Two electrons in a plane in a cavity of radius 6, antisymmetric: a lower bound from the local energy, built term by term

Electrons 1 and 2 move in the xy plane around a fixed centre. Their distances from it are a and b, and from each other u, and ∇ acts on the coordinates of both. A hard wall confines them to a ≤ 6 and b ≤ 6. E is the lowest level with orbital angular momentum 0 whose spatial wave function is antisymmetric in 1 and 2 and even under y → −y. In atomic units
  H = −∇²/2 + V, with V = 1/u.
A large variational calculation gives E ≈ 0.760259 (computed). The task is to prove a lower bound without a basis set.

Use Hylleraas's coordinates s = a + b, t = a − b and u. Let p = ab, and let c = (a² + b² − u²)/(2ab) be the cosine of the angle at the centre. So V = 1/u, and the configurations are |t| ≤ u ≤ s, with a ≤ 6 and b ≤ 6. The lowest state is unique and has no nodes beyond those that its symmetry forces, so it is χ times a function of s, t and u that is even in t, where χ = st. As ∇²χ = 0, ∇²(χf) = χΔf, where Δf = ∇²f + 2∇χ·∇f/χ. Then
  |∇s|² = 2, |∇t|² = 2, |∇u|² = 2, ∇s·∇t = 0, ∇s·∇u = s(1 − c)/u, ∇t·∇u = t(1 + c)/u, Δs = 4/s + s/p, Δt = 4/t − t/p, Δu = 6/u.

The local energy of φ = χ exp(−S) is
  W = Hφ/φ = V + ΔS/2 − |∇S|²/2.
For any state ψ of this form, integration by parts gives ⟨ψ|H − W|ψ⟩ = ∫|∇ψ − ψ∇φ/φ|²/2 ≥ 0, so E ≥ inf W (Barta's inequality). Here S must be finite inside the region. It may have cusps, but no kink across a surface, which would add a delta function to W. W is concave in the coefficients of S, so optimizing them is a convex problem with one constraint for each configuration, and only a few constraints are active. Adding a multiple of f to S changes W at the rate Δf/2 − ∇S·∇f. It can raise the best bound by at most its coefficient times the sum of these rates, weighted by the active constraints' Lagrange multipliers. Limits are for ε → 0⁺. Where W diverges, the constraint is that its leading coefficient is not negative, and the rates are those of that coefficient. The rates use the printed coefficients. Multipliers and optimized values are only computed. The multipliers add up to 1, apart from those where W diverges, and negligible ones are left out. “Proved” means that W ≥ the bound, with its denominators cleared, was verified rigorously for all configurations by Bernstein subdivision. Proved bounds are rounded down, and the gaps and their percentages come from the bounds and E as printed.

Start with S = αu + β(ln(36 − a²) + ln(36 − b²)), for which
  W = (3α + 1)/u − α² − 2β/(36 − a²) − 2βa/(s(36 − a²)) − 2βa/(t(36 − a²)) − 2βa²/(36 − a²)² − 2β/(36 − b²) − 2βb/(s(36 − b²)) + 2βb/(t(36 − b²)) − 2βb²/(36 − b²)² − (−βa/(36 − a²) − βb/(36 − b²))² − (βb/(36 − b²) − βa/(36 − a²))² − αs(1 − c)(−βa/(36 − a²) − βb/(36 − b²))/u − αt(1 + c)(βb/(36 − b²) − βa/(36 − a²))/u.
With β = −1 and α = 0.08, E ≥ 0.5 is proved, which leaves a gap of 0.26 to the computed E.
At the optimum, the active constraints are:
  (1) s = 5.5, t = 0, u = 5.5 (in line on opposite sides of the centre): multiplier 1
  (2) s = 6, t = 6 − ε, u = 6 (electron 2 at the centre, electron 1 at the wall, in line on opposite sides of the centre): ε²W → −2β² − 2β, multiplier 0.13

Each new term comes from a scan of simple ones, with constants sized from the variational wave function. Every candidate in turn is added, with all the coefficients roughly optimized, and one is picked by how much of the gap it closes, with a penalty for a long Δf. The other candidates shown are sampled afterwards, favouring those that gain, but leaving out any that beat it or nearly tie. Pairs of the candidates shown are tried too, though some may be skipped. A pair is kept only if it looks clearly better than those tried that include the term picked and have no tiny coefficient. The search also tries dropping a term that it added earlier, or changing any constant in it. These tries are reported only when they are adopted.

Round 1. About 100 candidates are tried for a term γf, including these:
  f = a² + b², Δf = 16.
  f = t²u/(20 + s)², Δf = 2t²(5 + 2c)/(u(20 + s)²) + 12u/(20 + s)² − 2t²u/(p(20 + s)²) + 4st²(c − 1)/(u(20 + s)³) − 8t²u/(s(20 + s)³) − 2st²u/(p(20 + s)³) + 12t²u/(20 + s)⁴. It makes εW → −44γ/9261 at s = 1 + ε, t = 1, u = 1, so γ ≤ 0.
  f = s²t², Δf = 12s² + 12t².
  f = u³/s², Δf = 6u(3 + 2c)/s² + 4u³/s⁴ − 2u³/(s²p). It makes εW → −2γ at s = 1 + ε, t = 1, u = 1, so γ ≤ 0.
  f = su, Δf = 2s(4 − c)/u + 4u/s + su/p. It makes εW → γ at s = 1 + ε, t = 1, u = 1, so γ ≥ 0.
With all the coefficients optimized again:
  f | rates at (1), (2) | weighted sum | best γ | bound
  a² + b² | 5.0, 0 | 5 | 0.046 | 0.718
  t²u/(20 + s)² | 0.051, 0 | 0.051 | no gain (meaning under about 1% of what is left to gain)
  s²t² | 180, 0 | 180 | 0.00055 | 0.587
  u³/s² | −0.36, 0 | −0.36 | −0.077 | 0.529
  su | 3.0, 0 | 3 | 0.033 | 0.599
Keep a² + b², so that S = αu + β(ln(36 − a²) + ln(36 − b²)) + γ(a² + b²).
With γ = 0.046, β = −1 and α = −0.14, E ≥ 0.717 is proved, which leaves a gap of 0.043.
At the optimum, the active constraints are:
  (1) s = 7.2, t = 0, u = 4.9 (86° apart as seen from the centre): multiplier 1
  (2) s = 6, t = 6 − ε, u = 6 (electron 2 at the centre, electron 1 at the wall, in line on opposite sides of the centre): ε²W → −2β² − 2β, multiplier 0.098

Round 2. About 100 candidates are tried for a term δf, including these:
  f = ln(30 + a²) + ln(30 + b²), Δf = 4/(30 + a²) + 4a/(s(30 + a²)) + 4a/(t(30 + a²)) − 4a²/(30 + a²)² + 4/(30 + b²) + 4b/(s(30 + b²)) − 4b/(t(30 + b²)) − 4b²/(30 + b²)².
  f = u³, Δf = 30u.
  f = t²/(100 + u²), Δf = 12/(100 + u²) − 2t²/(p(100 + u²)) − 8t²(3 + c)/(100 + u²)² + 16t²u²/(100 + u²)³. It makes εW → −2δ/101 at s = 1 + ε, t = 1, u = 1, so δ ≤ 0.
  f = s/(20 + s), Δf = 4/(s(20 + s)) + s/(p(20 + s)) − 8/(20 + s)² − s²/(p(20 + s)²) + 4s/(20 + s)³. It makes εW → 20δ/441 at s = 1 + ε, t = 1, u = 1, so δ ≥ 0.
  f = s³, Δf = 24s + 3s³/p. It makes εW → 3δ at s = 1 + ε, t = 1, u = 1, so δ ≥ 0.
  f = su²/(100 + s² + t²). It makes εW → δ/102 at s = 1 + ε, t = 1, u = 1, so δ ≥ 0.
  f = u(s² + t²), Δf = 2(3s² + 3t² + 20u²)/u.
With all the coefficients optimized again:
  f | rates at (1), (2) | weighted sum | best δ | bound
  ln(30 + a²) + ln(30 + b²) | −0.054, 0 | −0.054 | −0.26 | 0.728
  u³ | 31, 0 | 31 | 0.00053 | 0.730
  t²/(100 + u²) | 0.048, 0 | 0.048 | no gain
  s/(20 + s) | −0.017, 0 | −0.017 | no gain
  s³ | −41, 0 | −41 | no gain
  su²/(100 + s² + t²) | 0.034, 0 | 0.034 | 0.12 | 0.720
  u(s² + t²) | 21, 0 | 21 | 0.0012 | 0.739
Keep u(s² + t²), so that S = αu + β(ln(36 − a²) + ln(36 − b²)) + γ(a² + b²) + δu(s² + t²).
With δ = 0.0012, γ = 0.032, β = −1 and α = −0.181, E ≥ 0.738 is proved, which leaves a gap of 0.022.
At the optimum, the active constraints are:
  (1) s = 6.5, t = 0, u = 4.3 (83° apart as seen from the centre): multiplier 0.89
  (2) s = 7.4, t = 3.6, u = 7.4 (in line on opposite sides of the centre): multiplier 0.11
  (3) s = 6, t = 6 − ε, u = 6 (electron 2 at the centre, electron 1 at the wall, in line on opposite sides of the centre): ε²W → −2β² − 2β, multiplier 0.014

Round 3. About 100 candidates are tried for a term ηf, including these:
  f = t²/(20 + s)², Δf = 12/(20 + s)² − 2t²/(p(20 + s)²) − 8t²/(s(20 + s)³) − 2st²/(p(20 + s)³) + 12t²/(20 + s)⁴. It makes εW → −44η/9261 at s = 1 + ε, t = 1, u = 1, so η ≤ 0.
  f = t²u/(20 + s)³, Δf = 2t²(5 + 2c)/(u(20 + s)³) + 12u/(20 + s)³ − 2t²u/(p(20 + s)³) + 6st²(c − 1)/(u(20 + s)⁴) − 12t²u/(s(20 + s)⁴) − 3st²u/(p(20 + s)⁴) + 24t²u/(20 + s)⁵. It makes εW → −5η/21609 at s = 1 + ε, t = 1, u = 1, so η ≤ 0.
  f = st²/(s² + t²), Δf = 4(3s² − t²)(s² + st − t²)(s² − st − t²)/(s(s² + t²)²(s² − t²)). It makes εW → −η/2 at s = 1 + ε, t = 1, u = 1, so η ≤ 0.
  f = ln(30 + a²) + ln(30 + b²).
  f = u², Δf = 16.
  f = t⁴/(20 + s)³, Δf = 40t²/(20 + s)³ − 4t⁴/(p(20 + s)³) − 12t⁴/(s(20 + s)⁴) − 3st⁴/(p(20 + s)⁴) + 24t⁴/(20 + s)⁵. It makes εW → −29η/64827 at s = 1 + ε, t = 1, u = 1, so η ≤ 0.
With all the coefficients optimized again:
  f | rates at (1), (2), (3) | weighted sum | best η | bound
  t²/(20 + s)² | 0.0085, −0.012, 0 | 0.0062 | no gain
  t²u/(20 + s)³ | 0.0014, −0.0043, 0 | 0.00077 | no gain
  st²/(s² + t²) | 0.92, −0.85, 0 | 0.73 | no gain
  ln(30 + a²) + ln(30 + b²) | 0.0034, −0.33, 0 | −0.033 | −0.21 | 0.7439
  u² | 4.2, −30, 0 | 0.44 | 0.0046 | 0.7405
  t⁴/(20 + s)³ | 0, −0.0066, 0 | −0.00073 | −0.97 | 0.7393
Keep ln(30 + a²) + ln(30 + b²), so that S = αu + β(ln(36 − a²) + ln(36 − b²)) + γ(a² + b²) + δu(s² + t²) + η(ln(30 + a²) + ln(30 + b²)).
With η = −0.2, δ = 0.00094, γ = 0.041, β = −1 and α = −0.187, E ≥ 0.7433 is proved, which leaves a gap of 0.017.
At the optimum, the active constraints are:
  (1) s = 6.2, t = 0, u = 4 (80° apart as seen from the centre): multiplier 0.51
  (2) s = 5.95, t = 4.46, u = 5.95 (in line on opposite sides of the centre): multiplier 0.29
  (3) s = 3.2, t = 0.2, u = 3.2 (in line on opposite sides of the centre): multiplier 0.11
  (4) s = 4.54, t = 4.45, u = 4.54 (in line on opposite sides of the centre): multiplier 0.09
  (5) s = 6, t = 6 − ε, u = 6 (electron 2 at the centre, electron 1 at the wall, in line on opposite sides of the centre): ε²W → −2β² − 2β, multiplier 0.02

Round 4. About 100 candidates are tried for a term ζf, including these:
  f = t⁴/s³, Δf = 40t²/s³ + 12t⁴/s⁵ − 7t⁴/(s³p). It makes εW → −7ζ at s = 1 + ε, t = 1, u = 1, so ζ ≤ 0.
  f = u².
  f = st², Δf = 12s + 4t²/s − st²/p. It makes εW → −ζ at s = 1 + ε, t = 1, u = 1, so ζ ≤ 0.
  f = ln(20 + s), Δf = 4/(s(20 + s)) + s/(p(20 + s)) − 2/(20 + s)². It makes εW → ζ/21 at s = 1 + ε, t = 1, u = 1, so ζ ≥ 0.
  f = ln(5 + u), Δf = 6/(u(5 + u)) − 2/(5 + u)².
  f = t⁴/(20 + s)⁴, Δf = 40t²/(20 + s)⁴ − 4t⁴/(p(20 + s)⁴) − 16t⁴/(s(20 + s)⁵) − 4st⁴/(p(20 + s)⁵) + 40t⁴/(20 + s)⁶. It makes εW → −88ζ/4084101 at s = 1 + ε, t = 1, u = 1, so ζ ≤ 0.
  f = s²u, Δf = 2s²(5 − 2c)/u + 12u + 2s²u/p. It makes εW → 2ζ at s = 1 + ε, t = 1, u = 1, so ζ ≥ 0.
With all the coefficients optimized again:
  f | rates at (1), (2), (3), (4), (5) | weighted sum | best ζ | bound
  t⁴/s³ | 0, −0.69, 0.024, −69, 0 | −6.4 | no gain
  u² | 5.2, −10, 7.4, 1.8, 0 | 0.73 | 0.0072 | 0.7467
  st² | 37, −86, 19, −240, 0 | −26 | −0.00012 | 0.7443
  ln(20 + s) | −0.0079, −0.017, 0.048, 0.45, 0 | 0.037 | no gain
  ln(5 + u) | 0.032, −0.10, 0.087, −0.014, 0 | −0.0044 | −1.1 | 0.7470
  t⁴/(20 + s)⁴ | 0, −0.00072, 0.0000028, −0.012, 0 | −0.0013 | −1.8 | 0.7441
  s²u | 31, −29, 51, 480, 0 | 56 | 0.000091 | 0.7444
Keep ln(5 + u), so that S = αu + β(ln(36 − a²) + ln(36 − b²)) + γ(a² + b²) + δu(s² + t²) + η(ln(30 + a²) + ln(30 + b²)) + ζ ln(5 + u).
With ζ = −1, η = −0.2, δ = 0.00063, γ = 0.044, β = −1 and α = −0.077, E ≥ 0.7465 is proved, which leaves a gap of 0.014.
At the optimum, the active constraints are:
  (1) s = 5.97, t = 3.91, u = 5.97 (in line on opposite sides of the centre): multiplier 0.53
  (2) s = 6, t = 0, u = 3.4 (69° apart as seen from the centre): multiplier 0.41
  (3) s = 2.4, t = 0, u = 2.4 (in line on opposite sides of the centre): multiplier 0.06
  (4) s = 6, t = 6 − ε, u = 6 (electron 2 at the centre, electron 1 at the wall, in line on opposite sides of the centre): ε²W → −2β² − 2β, multiplier 0.039

Round 5. About 90 candidates are tried for a term κf, including these:
  f = t²u², Δf = 8t²(3 + c) + 12u² − 2t²u²/p. It makes εW → −2κ at s = 1 + ε, t = 1, u = 1, so κ ≤ 0.
  f = t²u, Δf = 2t²(5 + 2c)/u + 12u − 2t²u/p. It makes εW → −2κ at s = 1 + ε, t = 1, u = 1, so κ ≤ 0.
  f = ln(10 + t²), Δf = 12/(10 + t²) − 2t²/(p(10 + t²)) − 8t²/(10 + t²)². It makes εW → −2κ/11 at s = 1 + ε, t = 1, u = 1, so κ ≤ 0.
  f = t²u/(20 + s)². It makes εW → −44κ/9261 at s = 1 + ε, t = 1, u = 1, so κ ≤ 0.
  f = u²/(s + u), Δf = 16/(s + u) − 4s(1 − c)/(s + u)² − 4u²/(s(s + u)²) − 14u/(s + u)² − su²/(p(s + u)²) + 4su(1 − c)/(s + u)³ + 8u²/(s + u)³. It makes εW → −κ/4 at s = 1 + ε, t = 1, u = 1, so κ ≤ 0.
  f = ln(2 + t²), Δf = 12/(2 + t²) − 2t²/(p(2 + t²)) − 8t²/(2 + t²)². It makes εW → −2κ/3 at s = 1 + ε, t = 1, u = 1, so κ ≤ 0.
  f = t²u/(20 + s)³. It makes εW → −5κ/21609 at s = 1 + ε, t = 1, u = 1, so κ ≤ 0.
With all the coefficients optimized again:
  f | rates at (1), (2), (3), (4) | weighted sum | best κ | bound
  t²u² | −320, 69, 35, 0 | −140 | −0.000027 | 0.7493
  t²u | −48, 20, 14, 0 | −16 | −0.00021 | 0.7490
  ln(10 + t²) | −0.34, 0.6, 0.6, 0 | 0.10 | no gain
  t²u/(20 + s)² | −0.070, 0.030, 0.029, 0 | −0.023 | −0.13 | 0.7487
  u²/(s + u) | −0.46, 0.48, 0.56, 0 | −0.013 | no gain
  ln(2 + t²) | −0.56, 3, 3, 0 | 1.1 | no gain
  t²u/(20 + s)³ | −0.0027, 0.0012, 0.0013, 0 | −0.00086 | −3.2 | 0.7485
Keep t²u², so that S = αu + β(ln(36 − a²) + ln(36 − b²)) + γ(a² + b²) + δu(s² + t²) + η(ln(30 + a²) + ln(30 + b²)) + ζ ln(5 + u) + κt²u².
With κ = −0.00003, ζ = −1.2, η = −0.26, δ = 0.00056, γ = 0.047, β = −1 and α = −0.054, E ≥ 0.749 is proved, which leaves a gap of 0.011.

In all, S = −0.054u − (ln(36 − a²) + ln(36 − b²)) + 0.047(a² + b²) + 0.00056u(s² + t²) − 0.26(ln(30 + a²) + ln(30 + b²)) − 1.2 ln(5 + u) − 0.00003t²u²
gives E ≥ 0.749. The gap is 4.3% of the first one. Optimized, all the terms give 0.7493, and leaving out one that was added earlier would give:
  without a² + b²: 0.700
  without u(s² + t²): 0.7450
  without ln(30 + a²) + ln(30 + b²): 0.7427
  without ln(5 + u): 0.7450